Combining N-representability conditions on a budget: one C=O bond and one C–C σ bond of glycolic acid with its C2–C3 bond stretched to 1.80 Å

Glycolic acid (C₂H₄O₃, SMILES OCC(=O)O, with its heavy atoms numbered from the left), with its C2–C3 bond stretched from 1.51 to 1.80 Å. Bond lengths in Å: C3–O4 1.20. We keep 6 electrons in 6 atom-centred combinations of RHF/6-31G orbitals, and freeze the other 34. They are 1 = sp(C3→O4), 2 = sp(O4→C3), 3 = sp(C2→C3), 4 = sp(C3→C2), 5 = p(C3), 6 = p(O4).

H = Σ h_pq E_pq + ½ Σ (pq|rs)(E_pq E_rs − δ_qr E_ps), where E_pq = a_p†a_q + b_p†b_q, and a and b annihilate up and down electrons. Our bounds are for this finite model, defined by these rounded integrals, with h_pq = h_qp, (pq|rs) = (qp|rs) = (rs|pq) and all others zero. Repulsion integrals under 2 were replaced by their mean field. All energies are in millihartree.
h11 = −3037, h22 = −3632, h33 = −1954, h44 = −2834, h55 = −2639, h66 = −2971, h12 = −809, h13 = −36, h14 = −146, h23 = −30, h24 = 30, h34 = −298, h56 = −168
(11|11) = 800, (11|22) = 609, (11|33) = 311, (11|44) = 609, (11|55) = 622, (11|66) = 466, (22|22) = 1126, (22|33) = 255, (22|44) = 412, (22|55) = 436, (22|66) = 814, (33|33) = 700, (33|44) = 424, (33|55) = 322, (33|66) = 228, (44|44) = 780, (44|55) = 601, (44|66) = 340, (55|55) = 626, (55|66) = 364, (66|66) = 803
(12|12) = 19, (13|13) = 3, (14|14) = 49, (15|15) = 74, (16|16) = 7, (23|23) = 2, (24|24) = 9, (25|25) = 2, (26|26) = 90, (34|34) = 11, (35|35) = 2, (45|45) = 73, (56|56) = 5
(11|12) = 47, (11|13) = 17, (11|14) = 7, (11|23) = −2, (11|24) = −4, (11|34) = −7, (11|56) = 5, (22|12) = 21, (22|13) = 14, (22|14) = 18, (22|23) = −6, (22|24) = −56, (22|34) = −10, (33|13) = −19, (33|14) = 4, (33|23) = 3, (33|24) = 12, (33|34) = 6, (33|56) = −3, (44|12) = 6, (44|14) = 2, (44|23) = 2, (44|24) = 27, (44|34) = 14, (44|56) = −9, (55|12) = 18, (55|13) = 9, (55|14) = 3, (55|24) = 11, (55|56) = −4, (66|13) = 10, (66|14) = 17, (66|23) = −4, (66|24) = −38, (66|34) = −8, (66|56) = −7
(12|13) = 2, (12|14) = 5, (12|24) = −2, (12|56) = 6, (13|14) = −2, (14|24) = −7, (14|56) = 3, (15|16) = 13, (15|25) = 5, (15|26) = 23, (15|35) = 3, (15|45) = 39, (15|46) = −2, (16|25) = 3, (16|26) = 8, (16|45) = 6, (24|34) = 2, (25|26) = 4, (25|45) = 5, (26|45) = 8, (26|46) = −4, (35|45) = 2, (45|46) = −4

What is the best lower bound on the energy E of the lowest singlet that we can find, if the conditions that we add to P, Q and G may cost 600 in all? The variational 2-RDM (two-electron reduced density matrix) lower bound, or bootstrap, is a semidefinite program. Its unknowns are the one- and two-body moments (expectation values), and it minimizes ⟨H⟩ under conditions that the true state meets. The moments that it finds, the minimizer, need not be those of any state. They can be taken real, and averaged over spin rotations and the changes of orbitals' signs that leave H unchanged. We start with the sum rules ⟨N⟩ = 6, ⟨E_pq N⟩ = 6⟨E_pq⟩ and ⟨S²⟩ = 0, and with ⟨O†O⟩ ≥ 0 for every O that removes two electrons (the P condition), adds two (Q) or moves one (G).

For orbital 1, say, α1 = a1†a1, β1 = b1†b1, α1′ = 1 − α1, n1 = E11, m1 = 2 − n1, q1 = n1 − 1, S1 is its spin, and s1 projects on single occupation. A configuration lists the number of electrons in each orbital. The upper bound comes from a trial state, here the lowest singlet eigenvector, at −12595.853. Its main configurations, with their weights rounded down, are 111111 17.6%, 111102 13.0%, 021111 12.9%, 110211 6.4%, 021102 6.1%, 110202 5.7%. Numbers are computed in floating point unless they are called proved. Proved bounds are rounded outwards. Unproved energies and gains can be off by 1 in their last digit, as we round them so that they add up. Working uses the printed numbers, an expectation value given without working uses the unrounded moments, and a 0 may be a small number rounded.

P, Q and G give −12602.149, which leaves a gap of 6.296. We show a few of the moments, rounded, in units of 10⁻⁴. We mostly pick ones that differ a lot from the trial state's, or that a test below depends on.
moment | meaning | trial state | minimizer
s3 | sp(C2→C3) singly occupied | 6110 | 6188
S3·S4 | spin correlation of sp(C2→C3) and sp(C3→C2) | −4552 | −4617
S3·S5 | spin correlation of sp(C2→C3) and p(C3) | −216 | −336
S4·S5 | spin correlation of sp(C3→C2) and p(C3) | 198 | 327
S4·S6 | spin correlation of sp(C3→C2) and p(O4) | −215 | −339
E41 | an electron from sp(C3→O4) to sp(C3→C2) | 321 | 335
E53E54 | electrons from sp(C2→C3) to p(C3) and from sp(C3→C2) to p(C3) | −123 | −300
Against the trial state, the minimizer changes the terms of H that move no electrons by −10.16. Among the others, it saves most on moving an electron from sp(C3→O4) to sp(C3→C2) (−1.46), then two electrons from sp(C3→O4) and sp(C3→C2) to p(C3) (−0.60), then a pair from sp(C3→C2) to p(C3) (−0.50).

Erdahl's T1 condition is ⟨O†O + OO†⟩ ≥ 0 for any sum O of products of three annihilators. The three-body terms cancel. T2 is like T1, but for products of a creator followed by two annihilators. The negative eigenvalues of the whole T1 matrix, over spin orbitals, add up to −1279 in those units, with most weight on products of the orbitals 345 (10%), 346 (7%), 126 (6%) and 456 (5%). Those of T2 add up to −5598, led by 6†34 (4%), 5†34 (3%), 4†34 (3%) and 5†56 (3%).

To find the numbered tests, we scan thousands of simple inequalities at the minimizer, and pick a few that it breaks, favouring short ones with a large estimated gain.

(1) This tests the amplitude for moving two electrons from sp(C2→C3) and sp(C3→C2) to p(C3) with the T1 operators u = a3b3a4 and v = a3a5b5, writing (u,v) for ⟨u†v + vu†⟩.
(u,u) = ⟨α3β3α4 + α3′β3′α4′⟩ = ⟨½ − ½ s3 + ½ q3q4⟩ = 5000 − ½(6188) + ½(−3815) = −1.5, which is already impossible
(v,v) = ⟨α3α5β5 + α3′α5′β5′⟩ = ⟨½ − ½ s5 + ½ q3q5⟩ = 5000 − ½(5638) + ½(553) = 2457.5
(u,v) = ⟨−a5†b5†b3a4⟩ = ⟨−½ E53E54⟩ = −½(−300) = 150
For O = 20u − v, (O,O) = 400(−1.5) + 2457.5 − 40(150) = −4142.5, which is impossible. The trial state gives 2914.

(2) An odd number of electrons in sp(C2→C3), sp(C3→C2) and p(O4) leaves a net spin. With Y = q3 + q4 − q6 and T = S3 + S4 + S6, Y + 2Tz is odd, so its square is at least 1, and averaging over rotations gives 3Y² + 4T² ≥ 3.
⟨Y²⟩ = ⟨3 − s3 − s4 − s6 + 2 q3q4 − 2 q3q6 − 2 q4q6⟩ = 30000 − 6188 − 6162 − 5658 + 2(−3815) − 2(−554) − 2(579) = 4312
⟨T²⟩ = ⟨¾ s3 + ¾ s4 + ¾ s6 + 2 S3·S4 + 2 S3·S6 + 2 S4·S6⟩ = ¾(6188) + ¾(6162) + ¾(5658) + 2(−4617) + 2(311) + 2(−339) = 4216
⟨3Y² + 4T² − 3⟩ = 3(4312) + 4(4216) − 30000 = −200, which is impossible. The trial state gives 196. Mixing in 200/396 ≈ 51% of the trial state would repair it, so alone it can close at most that much of the gap.

(3) An odd number of electrons in sp(C2→C3), sp(C3→C2) and p(C3) leaves a net spin. With Y = q3 + q4 + q5 and T = S3 + S4 + S5, Y + 2Tz is odd, so 3Y² + 4T² ≥ 3.
⟨Y²⟩ = ⟨3 − s3 − s4 − s5 + 2 q3q4 + 2 q3q5 + 2 q4q5⟩ = 30000 − 6188 − 6162 − 5638 + 2(−3815) + 2(553) + 2(−584) = 4320
⟨T²⟩ = ⟨¾ s3 + ¾ s4 + ¾ s5 + 2 S3·S4 + 2 S3·S5 + 2 S4·S5⟩ = ¾(6188) + ¾(6162) + ¾(5638) + 2(−4617) + 2(−336) + 2(327) = 4239
⟨3Y² + 4T² − 3⟩ = 3(4320) + 4(4239) − 30000 = −84, which is impossible. The trial state gives 78.

(4) This tests the amplitude for moving two electrons from sp(C2→C3) and sp(C3→C2) to p(C3) with the T1 operators u = a3b3a4, v = a3a4b4 and w = a3a5b5.
(u,u) = ⟨α3β3α4 + α3′β3′α4′⟩ = ⟨½ − ½ s3 + ½ q3q4⟩ = 5000 − ½(6188) + ½(−3815) = −1.5, which is already impossible
(v,v) = ⟨α3α4β4 + α3′α4′β4′⟩ = ⟨½ − ½ s4 + ½ q3q4⟩ = 5000 − ½(6162) + ½(−3815) = 11.5
(w,w) = ⟨α3α5β5 + α3′α5′β5′⟩ = ⟨½ − ½ s5 + ½ q3q5⟩ = 5000 − ½(5638) + ½(553) = 2457.5
(u,v) = ⟨b4†b3 − b4†b3α3 − b4†b3α4⟩ = ⟨−½ E43n4 + ½ E43m3⟩ = −½(5433) + ½(5428) = −2.5
(u,w) = ⟨−a5†b5†b3a4⟩ = ⟨−½ E53E54⟩ = −½(−300) = 150
(v,w) = ⟨a5†b5†b4a4⟩ = ⟨½ E54²⟩ = ½(−199) = −99.5
For O = 20u − 4v − w, (O,O) = 400(−1.5) + 16(11.5) + 2457.5 − 160(−2.5) − 40(150) + 8(−99.5) = −4354.5, which is impossible. The trial state gives 2553.

Braces limit O to some orbitals. Three sets in braces give the orbitals for each of O's three factors. Doublet or quartet limits O to that spin. We can ask that a few orbitals have a positive reduced density matrix, with only the electron numbers and spins that the other orbitals can complete. Its higher moments are new unknowns, shared with any other condition on those orbitals.
A condition's cost is its number of Lagrange multipliers: one for an equation or inequality, and r(r + 1)/2 for each spin block with r rows, which makes 2034 for P, Q and G. Its least eigenvalue is that of its matrix at the current minimizer, in the moments' units, with a row for each distinct product of operators. Its gain is the rise in the bound when we add it and solve again. A density matrix has a row for each allowed state. Higher moments are chosen to make the least eigenvalue as large as possible, even where kept conditions share them.
These are the candidates, each tried on its own. Some come from the tests. The others are of types drawn at random, with any orbitals picked from many choices for a large estimated gain, at this minimizer or at the one with another candidate added.
condition | cost | least eigenvalue | gain
(a) (2) alone | 1 | – | 0.199
(b) (3) for every choice of orbitals | 20 | – | 0.076
(c) T1 on {1,3,4} | 37 | −10 | 0.290
(d) quartet T1 | 210 | −16 | 1.450
(e) quartet T2 on {3,4,5,6} | 300 | −36 | 2.069
(f) density matrices of {3,4,5}, {3,4,6} and {4,5,6} | 315 | −3.2 | 1.804
(g) T2 on {1,2,3}†{3,4}{1,3,4} | 345 | −19 | 0.908
(h) doublet T1 on {1,4}{1,3,6}{3,4,5} | 351 | −50 | 1.824

Do the gains add? We try some pairs.
conditions | cost | sum of their gains | gain together
(a) and (d) | 211 | 1.649 | 1.467
(a) and (f) | 316 | 2.003 | 1.804
(a) and (g) | 346 | 1.107 | 0.988
(a) and (h) | 352 | 2.023 | 1.824
(b) and (g) | 365 | 0.984 | 0.960
(c) and (d) | 247 | 1.740 | 1.480
(c) and (e) | 337 | 2.359 | 2.163
(c) and (f) | 352 | 2.094 | 1.909
(c) and (h) | 388 | 2.114 | 1.824
(e) and (f) | 615 | 3.873 | 2.079
(f) and (g) | 660 | 2.712 | 2.173
(g) and (h) | 696 | 2.732 | 2.069
Of these pairs, (e) and (f) overlap most, by 1.794. No pair gains much more than its parts.

These are all the combinations that fit the budget and leave no room for another candidate.
conditions | cost | sum of their gains | gain together
(a), (b), (c), (d) and (e) | 568 | 4.084 | 2.835
(a), (b), (c), (d) and (f) | 583 | 3.819 | 2.668
(a), (b), (c) and (g) | 403 | 1.473 | 1.049
(a), (b), (c) and (h) | 409 | 2.389 | 1.942
(a), (b), (d) and (g) | 576 | 2.633 | 1.871
(a), (b), (d) and (h) | 582 | 3.549 | 2.642
(a), (c), (d) and (g) | 593 | 2.847 | 1.871
(a), (c), (d) and (h) | 599 | 3.763 | 2.642
We keep (a), (b), (c), (d) and (e). Adding up the separate gains would have made the same choice.

The gap is now 3.461. What is still wrong with the minimizer?
moment | meaning | trial state | minimizer
s5 | p(C3) singly occupied | 5578 | 5650
S3·S5 | spin correlation of sp(C2→C3) and p(C3) | −216 | −282
S3·S6 | spin correlation of sp(C2→C3) and p(O4) | 198 | 258
S4·S6 | spin correlation of sp(C3→C2) and p(O4) | −215 | −281
E41 | an electron from sp(C3→O4) to sp(C3→C2) | 321 | 380
Against the trial state, the minimizer changes the terms of H that move no electrons by −6.10. Among the others, it saves most on moving an electron from sp(C3→O4) to sp(C3→C2) (−1.92).

The negative eigenvalues of T1 add up to −485, led by 166 (5%), 255 (5%), 345 (5%) and 344 (4%). Those of T2 add up to −2564, led by 5†16 (3%), 6†25 (3%), 5†56 (2%) and 4†56 (2%).

(5) This tests the amplitude for moving two electrons from sp(C2→C3) and sp(C3→C2) to p(C3) with the T1 operators u = a5b5a6, v = a3a4b6 and w = b3a4a6.
(u,u) = ⟨α5β5α6 + α5′β5′α6′⟩ = ⟨½ − ½ s5 + ½ q5q6⟩ = 1
(v,v) = ⟨α3α4β6 + α3′α4′β6′⟩ = ⟨¼ + ¼ q3q4 + ¼ q3q6 + ¼ q4q6 + ⅓ S3·S4 − ⅓ S3·S6 − ⅓ S4·S6⟩ = 25
(w,w) = ⟨β3α4α6 + β3′α4′α6′⟩ = ⟨¼ + ¼ q3q4 + ¼ q3q6 + ¼ q4q6 − ⅓ S3·S4 − ⅓ S3·S6 + ⅓ S4·S6⟩ = 2874
(u,v) = 0
(u,w) = ⟨−a5†b5†b3a4⟩ = ⟨−½ E53E54⟩ = 85
(v,w) = ⟨−a3†b6†b3a6⟩ = ⟨⅔ S3·S6⟩ = 172
For O = 20u + 6v − w, (O,O) = 400(1) + 36(25) + 2874 + 240(0) − 40(85) − 12(172) = −1290, which is impossible. The trial state gives 2696.

(6) X = q5 + q6, the electrons in p(C3) and p(O4) less 2, takes integer values, so X² ≥ X.
⟨X⟩ = ⟨q5 + q6⟩ = −3397 + 3411 = 14
⟨X²⟩ = ⟨2 − s5 − s6 + 2 q5q6⟩ = 20000 − 5650 − 5649 + 2(−4348) = 5
⟨½X(X − 1)⟩ = ½(5) − ½(14) = −4.5, which is impossible. The trial state gives 13.5.

T2′ extends T2 by letting each of its two squares add its own single annihilators, on any of the same orbitals, to O.
Leaving out each addition in turn would lose 0.000, 0.000, 0.049, 0.656 and 1.333. So (3) for every choice of orbitals, for one, could now be dropped. For comparison, P, Q and G would leave 1.080 with all of T1 at a cost of 2695, or 0.117 with all of T2′ at a cost of 30201.

For the conditions that we kept, the Lagrange multipliers write H as a constant plus terms with nonnegative expectation values (a sum-of-squares certificate, too long to print). Rounding them and the trial state, checking in exact arithmetic and rounding the result outwards proves −12599.314 ≤ E ≤ −12595.852.
Evaluating the certificate in the trial state shows where the remaining gap is, rounded so as to add up: 0.275 in P, 0.358 in Q, 1.851 in G, 0.100 in T1 on {1,3,4}, 0.326 in quartet T1 and 0.551 in quartet T2 on {3,4,5,6}. The other conditions have under 0.001 each.